Bounds on the charge gap of an acyclic C₁₁H₁₃ radical in the Hubbard model

The molecule is C₁₁H₁₃, with the SMILES [CH2]C(=C)C=CC(C=C)=CC=C. Its 11 carbons, numbered in that order, have one π orbital each, and the 10 bonds are 1–2–3, 4–5–6–7–8, 9–10–11, 2–4 and 6–9. The Hamiltonian is H = −t Σ hᵢⱼ + U Σ nᵢ↑nᵢ↓, where hᵢⱼ = Σσ (c†ᵢσ cⱼσ + h.c.) hops along a bond. Here t = 1 and U = 8, so energies are in units of t.

E(N) is the lowest energy of this finite lattice model with N π electrons and any spin. We bound Δ = E(12) + E(10) − 2E(11), the model's ionization energy less its electron affinity.

Bounds are rounded outwards (lower ones down, upper ones up). Differences and percentages come from the printed numbers.

The Hückel levels are ±2.0910, ±1.7563, ±1.2913, ±0.8710, ±0.3424 and 0, so 11 free electrons leave an open shell, with one in the orbital at 0. Atom by atom, the frontier orbital is (0.71, 0, −0.71, 0, 0, 0, 0, 0, 0, 0, 0) at 0. The graph is bipartite, so particle–hole symmetry gives E(12) = E(10) + 8.

energy | N = 10 | N = 11 | N = 12 | second difference
free electrons | −12.7040 | −12.7040 | −12.7040 | 0.0000
least interaction energy | 0 | 0 | 8 | 8
best determinant found (upper bounds) | −3.494 | −2.456 | 4.506 | 5.924
Lanczos vector (upper bounds) | −4.858 | −3.296 | 3.142 | 4.876

The Lanczos vectors have spins 1, 1/2 and 1. To prove Δ > 0, lower bounds on E(10) and E(12) must add up to more than 2×(−3.296) = −6.592. For each N we minimize ⟨H⟩ over moments for which ⟨A†B⟩ is a positive semidefinite matrix and ⟨A†(Σnᵢ − N)⟩ = 0, averaging over the symmetry (1↔3), and verify the dual solution in interval arithmetic. For N = 11 every multiplet has a member with total Sᶻ = ½, so that is fixed too. Rung 0 draws A and B from 1, cᵢσ, nᵢ, nᵢ↑nᵢ↓, cᵢ↑cᵢ↓ and the spins Sᵢ, and each later rung adds a family, all together with adjoints, spin-rotated images and i ↔ j.

rung | added | most moments | seconds | E(10) ≥ | E(11) ≥ | E(12) ≥ | Δ ≥ | Δ ≤
0 | – | 387 | 0.8 | −12.704 | −12.704 | −4.704 | −10.816 | 23.692
1 | nᵢ↓cᵢ↑ on the 11 atoms | 524 | 1.3 | −6.480 | −4.202 | 1.520 | 1.632 | 6.688
2 | Sᶻᵢcⱼ↑ + S⁻ᵢcⱼ↓ on the 10 bonds | 973 | 3.7 | −5.647 | −3.670 | 2.353 | 3.298 | 5.624
3 | Sᶻᵢcₖ↑ + S⁻ᵢcₖ↓ on the 11 pairs i, k two bonds apart | 1747 | 14 | −5.415 | −3.438 | 2.585 | 3.762 | 5.160
4 | three-site density matrices, ρ ⪰ 0 on the 11 connected triples | 2392 | 36 | −5.118 | −3.427 | 2.882 | 4.356 | 5.138
5 | c†ᵢσ cⱼσ′ and cᵢσ cⱼσ′ on the 10 bonds | 2869 | 50 | −5.115 | −3.415 | 2.885 | 4.362 | 5.114
6 | Sᶻᵢ(nⱼ↓ − ½)cⱼ↑ + S⁻ᵢ(nⱼ↑ − ½)cⱼ↓ on the 10 bonds | 3645 | 94 | −5.004 | −3.357 | 2.996 | 4.584 | 4.998

Rung 1 is the first to prove Δ > 0. By the last, 11 electrons are favoured over both 10 and 12 for every chemical potential between −3.296 + 5.004 = 1.708 and 2.996 + 3.296 = 6.292. Rung 2 shows that the determinants' 5.924 is too high. The last brackets on the three energies are 0.146, 0.061 and 0.146 wide, which makes that on Δ 0.414 wide, or 8.5% of the trial states' |Δ|.

Rung 5 gives these bounds when it is told less about the sector.

rung 5 with | E(10) ≥ | E(11) ≥ | E(12) ≥ | Δ ≥ | Δ ≤
no condition on Sᶻ | −5.115 | −3.419 | 2.885 | 4.362 | 5.122
only ⟨Σnᵢ⟩ = N | −5.115 | −3.419 | 2.885 | 4.362 | 5.122

These are some of the last rung's uncertified moments, with the symmetry-averaged trial states' in brackets.

moment | N = 10 | N = 11 | N = 12
⟨n₁⟩ | 0.959 (0.975) | 1.000 (1.000) | 1.041 (1.025)
⟨n₂⟩ | 0.905 (0.929) | 1.000 (1.000) | 1.095 (1.071)
⟨n₄⟩ | 0.872 (0.871) | 1.000 (1.000) | 1.128 (1.129)
⟨n₅⟩ | 0.852 (0.848) | 1.000 (1.000) | 1.148 (1.152)
⟨n₆⟩ | 0.804 (0.775) | 1.000 (1.000) | 1.196 (1.225)
⟨n₇⟩ | 0.922 (0.917) | 1.000 (1.000) | 1.078 (1.083)
⟨n₈⟩ | 0.960 (0.956) | 1.000 (1.000) | 1.040 (1.044)
Σ⟨nᵢ↑nᵢ↓⟩ | 0.316 (0.304) | 0.375 (0.368) | 1.316 (1.304)

For other values of U rung 4 gives:

U | E(10) | E(11) | E(12) | Δ ≥ | trial Δ | Δ ≤
1 | [−10.609, −10.567] | [−10.340, −10.316] | [−9.609, −9.567] | 0.414 | 0.498 | 0.546
2 | [−9.105, −8.939] | [−8.471, −8.392] | [−7.105, −6.939] | 0.574 | 0.906 | 1.064
4 | [−7.111, −6.852] | [−5.907, −5.752] | [−3.111, −2.852] | 1.282 | 1.800 | 2.110
16 | [−3.689, −3.541] | [−1.780, −1.719] | [12.311, 12.459] | 12.060 | 12.356 | 12.478